Conditions for an energy difference from 2-RDM bounds: 8 electrons in 7 orbitals of the molecule CC1(O)CO1 with its C1–C2 bond stretched to 1.75 Å

The molecule C₃H₆O₂ (SMILES CC1(O)CO1, with its heavy atoms numbered from the left), with its C1–C2 bond stretched from 1.51 to 1.75 Å. Bond lengths in Å: C1–H6, C1–H7 1.09. We keep 8 electrons in 7 localized RHF/6-31G orbitals, and freeze the other 32. Filled in the mean field: 1 = σ(C1–H6), 2 = σ(C1–H7), 3 = p(O5), 4 = σ(C1–C2). Empty: 5 = σ*(C1–C2), 6 = σ*(C1–H6), 7 = σ*(C1–H7).

H = Σ h_pq E_pq + ½ Σ (pq|rs)(E_pq E_rs − δ_qr E_ps), where E_pq = a_p†a_q + b_p†b_q, and a and b annihilate up and down electrons. Our bounds are for this finite model, defined by these rounded integrals, with h_pq = h_qp, (pq|rs) = (qp|rs) = (rs|pq) and all others zero. Repulsion integrals under 15 were replaced by their mean field. All energies are in millihartree.
h11 = −3293, h22 = −3258, h33 = −2572, h44 = −3286, h55 = −2724, h66 = −2408, h77 = −2379, h12 = −152, h13 = −6, h14 = −107, h15 = −60, h16 = −332, h17 = −57, h23 = 3, h24 = −108, h25 = −59, h26 = −57, h27 = −332, h34 = −55, h35 = 72, h45 = −225, h46 = −50, h47 = −48, h56 = 42, h57 = 42, h67 = 27
(11|11) = 685, (11|22) = 409, (11|33) = 193, (11|44) = 378, (11|55) = 405, (11|66) = 635, (11|77) = 413, (22|22) = 684, (22|33) = 179, (22|44) = 378, (22|55) = 406, (22|66) = 415, (22|77) = 633, (33|33) = 754, (33|44) = 270, (33|55) = 272, (33|66) = 188, (33|77) = 177, (44|44) = 623, (44|55) = 580, (44|66) = 377, (44|77) = 376, (55|55) = 586, (55|66) = 407, (55|77) = 406, (66|66) = 636, (66|77) = 418, (77|77) = 635
(12|12) = 18, (14|14) = 16, (15|15) = 22, (16|16) = 158, (17|17) = 21, (24|24) = 16, (25|25) = 22, (26|26) = 21, (27|27) = 157, (45|45) = 157, (46|46) = 15, (47|47) = 15, (56|56) = 21, (57|57) = 20, (67|67) = 20
(11|12) = 20, (11|26) = 28, (11|27) = 95, (11|35) = −19, (11|45) = 98, (11|46) = 25, (11|57) = −24, (22|12) = 21, (22|16) = 95, (22|17) = 28, (22|35) = −20, (22|45) = 98, (22|47) = 24, (22|56) = −25, (33|35) = 51, (33|45) = −50, (44|14) = 21, (44|15) = 30, (44|16) = 80, (44|24) = 21, (44|25) = 29, (44|27) = 79, (44|35) = −24, (44|45) = −33, (44|67) = −19, (55|14) = 16, (55|15) = 23, (55|16) = 95, (55|24) = 16, (55|25) = 22, (55|27) = 94, (55|35) = −24, (55|67) = −17, (66|16) = −16, (66|26) = 21, (66|27) = 99, (66|35) = −19, (66|45) = 102, (66|46) = 19, (66|57) = −18, (77|16) = 99, (77|17) = 21, (77|27) = −18, (77|35) = −20, (77|45) = 100, (77|47) = 18, (77|56) = −19
(12|17) = 17, (12|26) = 17, (12|67) = 15, (14|15) = 17, (15|56) = 18, (16|27) = 40, (16|45) = 39, (17|26) = 15, (17|67) = 18, (24|25) = 17, (25|57) = 18, (26|67) = 18, (27|45) = 40, (46|56) = 16, (47|57) = 16

Let Δ be the energy of the lowest doublet with 7 electrons less that of the lowest singlet with 8, which is an ionization energy within these orbitals. The difference of two lower bounds only estimates Δ. A rigorous window takes each lower bound against the other state's upper bound, so its width is the sum of the two gaps. Which conditions narrow it? The variational 2-RDM (two-electron reduced density matrix) lower bound, or bootstrap, is a semidefinite program. Its unknowns are the one- and two-body moments (expectation values), and it minimizes ⟨H⟩ under conditions that the true state meets. The moments that it finds, the minimizer, need not be those of any state. They can be taken real, and averaged over spin rotations. For an open shell, averaging over rotations makes the program smaller but the bound weaker. We start with the sum rules ⟨N⟩ = 8, ⟨E_pq N⟩ = 8⟨E_pq⟩ and ⟨S²⟩ = 0 for the singlet, or ⟨N⟩ = 7, ⟨E_pq N⟩ = 7⟨E_pq⟩ and ⟨S²⟩ = ¾ for the doublet, and with ⟨O†O⟩ ≥ 0 for every O that removes two electrons (the P condition), adds two (Q) or moves one (G). At each step we try further conditions, going on to larger ones, up to a limit, if none gains much. We shortlist them by their results, and from that list keep for both states the cheapest that narrows the window at least half as much as the best. Where a cost differs between the states we give the larger.

For orbital 1, say, n1 = E11, m1 = 2 − n1, q1 = n1 − 1, S1 is its spin, and z1, s1 and d1 project on zero, single and double occupation. Numbers are computed in floating point unless they are called proved. Proved bounds are rounded outwards. Unproved energies and gains can be off by 1 in their last digit, as we round them so that they add up. Working uses the printed numbers, an expectation value given without working uses the unrounded moments, and a 0 may be a small number rounded.

The upper bounds come from trial states. Their main configurations are given as the number of electrons in each orbital, with their weights rounded down.
With 8 electrons, the lowest singlet eigenvector is at −14999.313, with 2222000 96.6%, 2220200 1.3%, 0222020 0.78%, 2022002 0.78%, 2121101 0.11%, 1122011 0.10%.
With 7 electrons, the lowest doublet eigenvector is at −14506.513, with 2212000 65.1%, 2221000 25.0%, 2122000 4.8%, 2210200 0.71%, 1222000 0.64%, 2211100 0.54%.
They put Δ at 492.800.

Step 1. P, Q and G leave gaps of 2.789 and 12.327. So the difference of the two lower bounds has an error of −9.538, and the window on Δ has width 15.116.

We look at the singlet. We show a few of the moments, rounded, in units of 10⁻⁴. We mostly pick ones that differ a lot from the trial state's, or that a test below depends on.
moment | meaning | trial state | minimizer
z2 | σ(C1–H7) empty | 83 | 96
m1m4 | holes in σ(C1–H6) times holes in σ(C1–C2) | 18 | 99
m2m4 | holes in σ(C1–H7) times holes in σ(C1–C2) | 19 | 100
m4n6 | holes in σ(C1–C2) times electrons in σ*(C1–H6) | 19 | 99
S2·S6 | spin correlation of σ(C1–H7) and σ*(C1–H6) | 2 | 8
E61² | a pair from σ(C1–H6) to σ*(C1–H6) | −1789 | −1873
E72² | a pair from σ(C1–H7) to σ*(C1–H7) | −1788 | −1872
Against the trial state, the minimizer changes the terms of H that move no electrons by +3.31. Among the others, it saves most on moving a pair from σ(C1–H6) to σ*(C1–H6) (−1.33), then a pair from σ(C1–H7) to σ*(C1–H7) (−1.32), then a pair from σ(C1–H7) to σ*(C1–C2) (−0.68).
With K = n5 + n6 + n7 electrons excited, ⟨K(K − 1)⟩/⟨K⟩ would be 1 for double excitations alone. It is 1.05 in the trial state and 1.68 in the minimizer, whose excitations come in larger bunches.

To find the numbered tests, we scan thousands of simple inequalities at the minimizer, and pick a few that it breaks, favouring short ones with a large estimated gain.

(1) The spin of σ*(C1–H6) can couple to σ(C1–H7) only while that holds one electron, and S2·S6 is −¾ in a singlet and ¼ in a triplet. So S2·S6 ≤ ¼ s2.
⟨¼ s2 − S2·S6⟩ = ¼(15) − 8 = −4.25, which is impossible. The trial state gives 4.1. Mixing in 4.25/8.35 ≈ 51% of the trial state would repair it, so alone it can close at most that much of the gap.

We look at the doublet. The unit is now 10⁻³.
moment | meaning | trial state | minimizer
d5 | σ*(C1–C2) doubly occupied | 8 | 14
q3 | excess electrons in p(O5) | 319 | 386
s3 | p(O5) singly occupied | 678 | 607
q3m4 | excess electrons in p(O5) times holes in σ(C1–C2) | 266 | 294
E42 | an electron from σ(C1–H7) to σ(C1–C2) | 115 | 142
Against the trial state, the minimizer changes the terms of H that move no electrons by +22.04. Among the others, it saves most on moving an electron from σ(C1–H7) to σ(C1–C2) (−4.72), then a pair from σ(C1–C2) to σ*(C1–C2) (−4.31), then an electron from p(O5) to σ*(C1–C2) (−3.28).

(2) The spin of σ*(C1–C2) can't pair fully with p(O5) and σ(C1–C2) at once. They have spin j ≤ 1, and its product with a spin ½ is at least −(j + 1)/2. So S5·(S3 + S4) ≥ −s5.
⟨s5 + S3·S5 + S4·S5⟩ = 8 + (−8) + (−8) = −8, which is impossible. The trial state gives 6.3. So alone it can close at most 8/14.3 ≈ 56% of the gap.

(3) An odd number of electrons in p(O5), σ(C1–C2) and σ*(C1–C2) leaves a net spin. With Y = q3 − m4 + n5 and T = S3 + S4 + S5, Y + 2Tz is odd, so its square is at least 1, and averaging over rotations gives 3Y² + 4T² ≥ 3.
⟨Y²⟩ = ⟨1 + m4 + n5 − s3 + 2 z4 + 2 d5 − 2 q3m4 + 2 q3n5 − 2 m4n5⟩ = 1000 + 317 + 36 − 607 + 2(11) + 2(14) − 2(294) + 2(7) − 2(60) = 102
⟨T²⟩ = ⟨¾ s3 + ¾ s4 + ¾ s5 + 2 S3·S4 + 2 S3·S5 + 2 S4·S5⟩ = ¾(607) + ¾(295) + ¾(8) + 2(1) + 2(−8) + 2(−8) = 652.5
⟨3Y² + 4T² − 3⟩ = 3(102) + 4(652.5) − 3000 = −84, which is impossible. The trial state gives 17.8.

Erdahl's T1 condition is ⟨O†O + OO†⟩ ≥ 0 for any sum O of products of three annihilators. The three-body terms cancel. T2 is like T1, but for products of a creator followed by two annihilators. Braces limit O to some orbitals. Three sets in braces give the orbitals for each of O's three factors. Doublet or quartet limits O to that spin. We can ask that a few orbitals have a positive reduced density matrix, with only the electron numbers and spins that the other orbitals can complete. Its higher moments are new unknowns, shared with any other condition on those orbitals.
A condition's cost is its number of Lagrange multipliers: one for an equation or inequality, and r(r + 1)/2 for each spin block with r rows, which makes 3724 for P, Q and G. Its gain is the rise in the bound when we add it and solve again.
To search for good orbitals for a type of condition, we estimate the gains of many choices for one state, solve with up to three of the most promising, and list the best for that state. Other candidates may just take the orbitals of a numbered test. In all we solve with 14 conditions, and list 8.
condition | cost | singlet's gain | doublet's gain | error | width
(1) alone | 1 | 0.017 | 0.000 | −9.555 | 15.099
(2) alone | 1 | 0.000 | 0.344 | −9.194 | 14.772
quartet T2 on {1,4,5} | 45 | 0.162 | 0.449 | −9.251 | 14.505
density matrix of {3,4,5} | 105 | 0.030 | 3.319 | −6.249 | 11.767
quartet T2 on {1,3,4,5} | 300 | 0.164 | 1.355 | −8.347 | 13.597
doublet T1 on {2,4,5}{3,5,7}{2,3,4,7} | 666 | 0.471 | 2.203 | −7.806 | 12.442
T2 on {1,2,3,4,5}†{3,4}{3,4,5} | 940 | 0.062 | 2.275 | −7.325 | 12.779
density matrix of {1,3,4,5} | 943 | 0.380 | 4.722 | −5.196 | 10.014
We keep the density matrix of {3,4,5}, and the gaps become 2.759 and 9.008.

Step 2. The doublet has the larger gap. The unit is now 10⁻⁴.
moment | meaning | trial state | minimizer
m2 | holes in σ(C1–H7) | 724 | 1033
q3 | excess electrons in p(O5) | 3192 | 3739
s3 | p(O5) singly occupied | 6779 | 6230
E42 | an electron from σ(C1–H7) to σ(C1–C2) | 1154 | 1450
E72² | a pair from σ(C1–H7) to σ*(C1–H7) | −1633 | −1766

The negative eigenvalues of the whole T1 matrix, over spin orbitals, add up to −2016 in those units, with most weight on products of the orbitals 345 (6%), 247 (6%), 126 (5%) and 146 (5%). Those of T2 add up to −8595, led by 5†27 (2%), 5†16 (2%), 5†45 (2%) and 7†45 (2%).

T2′ extends T2 by letting each of its two squares add its own single annihilators, on any of the same orbitals, to O.
We solve with 30 conditions, and list 11.
condition | cost | singlet's gain | doublet's gain | error | width
quartet T2 on {2,5,7} | 45 | 0.054 | 0.011 | −6.292 | 11.702
density matrix of {2,5,7} | 105 | 0.301 | 0.348 | −6.202 | 11.118
T2′ on {2,5,7} | 606 | 0.262 | 0.057 | −6.454 | 11.448
T2 on {1,2,4,5,7}†{3,4}{3,5} | 750 | 0.046 | 0.405 | −5.890 | 11.316
T1 on {1,2,4,5,7} | 875 | 1.010 | 0.932 | −6.327 | 9.825
density matrix of {1,2,6,7} | 943 | 1.325 | 1.957 | −5.617 | 8.485
T2 on {1,2,5,6,7}†{1,2}{5,6,7} | 2295 | 1.454 | 0.789 | −6.914 | 9.524
T1 on {1,2,4,5,6,7} | 2695 | 2.334 | 2.547 | −6.036 | 6.886
T2′ on {1,2,4,5} | 2928 | 0.806 | 0.519 | −6.536 | 10.442
T2′ on {1,2,3,4,5}†{3,5}{1,2,3,4,5} | 4725 | 0.277 | 1.199 | −5.327 | 10.291
T2 on {1,2,4,5,7}†{2,3,4}{2,3,5,7} | 6085 | 0.542 | 1.162 | −5.629 | 10.063
We keep the density matrix of {1,2,6,7}, and the gaps become 1.434 and 7.051.

Step 3. The doublet has the larger gap.
moment | meaning | trial state | minimizer
m2 | holes in σ(C1–H7) | 724 | 990
q3 | excess electrons in p(O5) | 3192 | 3633
s3 | p(O5) singly occupied | 6779 | 6336
E42 | an electron from σ(C1–H7) to σ(C1–C2) | 1154 | 1420
E72² | a pair from σ(C1–H7) to σ*(C1–H7) | −1633 | −1754

We solve with 10 conditions, and list 4.
condition | cost | singlet's gain | doublet's gain | error | width
quartet T2 on {1,2,3,4,5} | 1275 | 0.492 | 1.023 | −5.086 | 6.970
T2 on {1,2,3,4,5,6,7}†{3,4}{3,4,5} | 1827 | 0.170 | 0.850 | −4.937 | 7.465
doublet T1 on {2,5,7}{1,2,3,4,6}{2,3,4,5,6,7} | 3828 | 0.747 | 1.774 | −4.590 | 5.964
all of T1 | 6958 | 1.131 | 3.633 | −3.115 | 3.721
We keep doublet T1 on {2,5,7}{1,2,3,4,6}{2,3,4,5,6,7}, and the gaps become 0.687 and 5.277.

Step 4. The doublet has the larger gap.
moment | meaning | trial state | minimizer
q3 | excess electrons in p(O5) | 3192 | 3529
s3 | p(O5) singly occupied | 6779 | 6439
m1n6 | holes in σ(C1–H6) times electrons in σ*(C1–H6) | 352 | 408
S1·S3 | spin correlation of σ(C1–H6) and p(O5) | 0 | 31
E42 | an electron from σ(C1–H7) to σ(C1–C2) | 1154 | 1313

(4) An odd number of electrons in σ(C1–H6), p(O5) and σ*(C1–H6) leaves a net spin. With Y = m1 − q3 − n6 and T = S1 − S3 + S6, Y + 2Tz is odd, so 3Y² + 4T² ≥ 3.
⟨Y²⟩ = ⟨1 + m1 + n6 + 2 z1 − s3 + 2 d6 − 2 m1q3 − 2 m1n6 + 2 q3n6⟩ = 10000 + 354 + 233 + 2(95) − 6439 + 2(89) − 2(192) − 2(408) + 2(85) = 3486
⟨T²⟩ = ⟨¾ s1 + ¾ s3 + ¾ s6 − 2 S1·S3 + 2 S1·S6 − 2 S3·S6⟩ = ¾(164) + ¾(6439) + ¾(56) − 2(31) + 2(−32) − 2(21) ≈ 4826
⟨3Y² + 4T² − 3⟩ = 3(3486) + 4(4826) − 30000 = −238, which is impossible. The trial state gives 96. So alone it can close at most 238/334 ≈ 71% of the gap.

We solve with 12 conditions, and list 6.
condition | cost | singlet's gain | doublet's gain | error | width
(4) alone | 1 | 0.000 | 0.034 | −4.556 | 5.930
(4) for every choice of orbitals | 105 | 0.000 | 0.038 | −4.552 | 5.926
T1 on {1,3,4}{1,5,6}{4,5,6,7} | 1396 | 0.167 | 0.743 | −4.014 | 5.054
T2′ on {1,4,5,6} | 2928 | 0.234 | 0.275 | −4.549 | 5.455
quartet T2 on {1,2,4,5,6,7} | 4095 | 0.328 | 0.827 | −4.091 | 4.809
doublet T1 | 6328 | 0.382 | 1.766 | −3.206 | 3.816
We keep quartet T2 on {1,2,4,5,6,7}, and the gaps become 0.359 and 4.450.

Step 5. The doublet has the larger gap.
moment | meaning | trial state | minimizer
m2 | holes in σ(C1–H7) | 724 | 876
q3 | excess electrons in p(O5) | 3192 | 3495
s3 | p(O5) singly occupied | 6779 | 6471
E42 | an electron from σ(C1–H7) to σ(C1–C2) | 1154 | 1302
E51 | an electron from σ(C1–H6) to σ*(C1–C2) | 328 | 449

We solve with 7 conditions, and list 4.
condition | cost | singlet's gain | doublet's gain | error | width
quartet T2 on {1,2,3,4,5,7} | 4095 | 0.000 | 0.376 | −3.715 | 4.433
T2 on {1,2,4,5,6}†{3,5,6}{1,3,4,5} | 6085 | 0.000 | 0.246 | −3.845 | 4.563
doublet T1 | 6328 | 0.085 | 1.048 | −3.128 | 3.676
all of T1 | 6958 | 0.085 | 1.138 | −3.038 | 3.586
We keep doublet T1, and the gaps become 0.274 and 3.402.

In one more step we find no promising test that differs much from the earlier ones. We solve with 10 conditions, but the one that we would keep narrows the window by only 11%. We stop without it.

For comparison, P, Q and G would leave 0.411 and 5.130 with all of T1 at a cost of 6958, or 0.034 and 0.440 with all of T2′ at a cost of 74781.

For the member of the multiplet with Sz = S, which S₊ annihilates, instead of the average over rotations, P, Q and G alone would cost 10675 and leave an energy gap of 5.921 for the doublet.

For the conditions that we kept, the Lagrange multipliers write H as a constant plus terms with nonnegative expectation values (a sum-of-squares certificate, too long to print). Rounding them and the trial states, checking in exact arithmetic and rounding the result outwards proves −14999.587 ≤ E(singlet) ≤ −14999.313 and −14509.915 ≤ E(doublet) ≤ −14506.513.
So 489.398 ≤ Δ ≤ 493.074.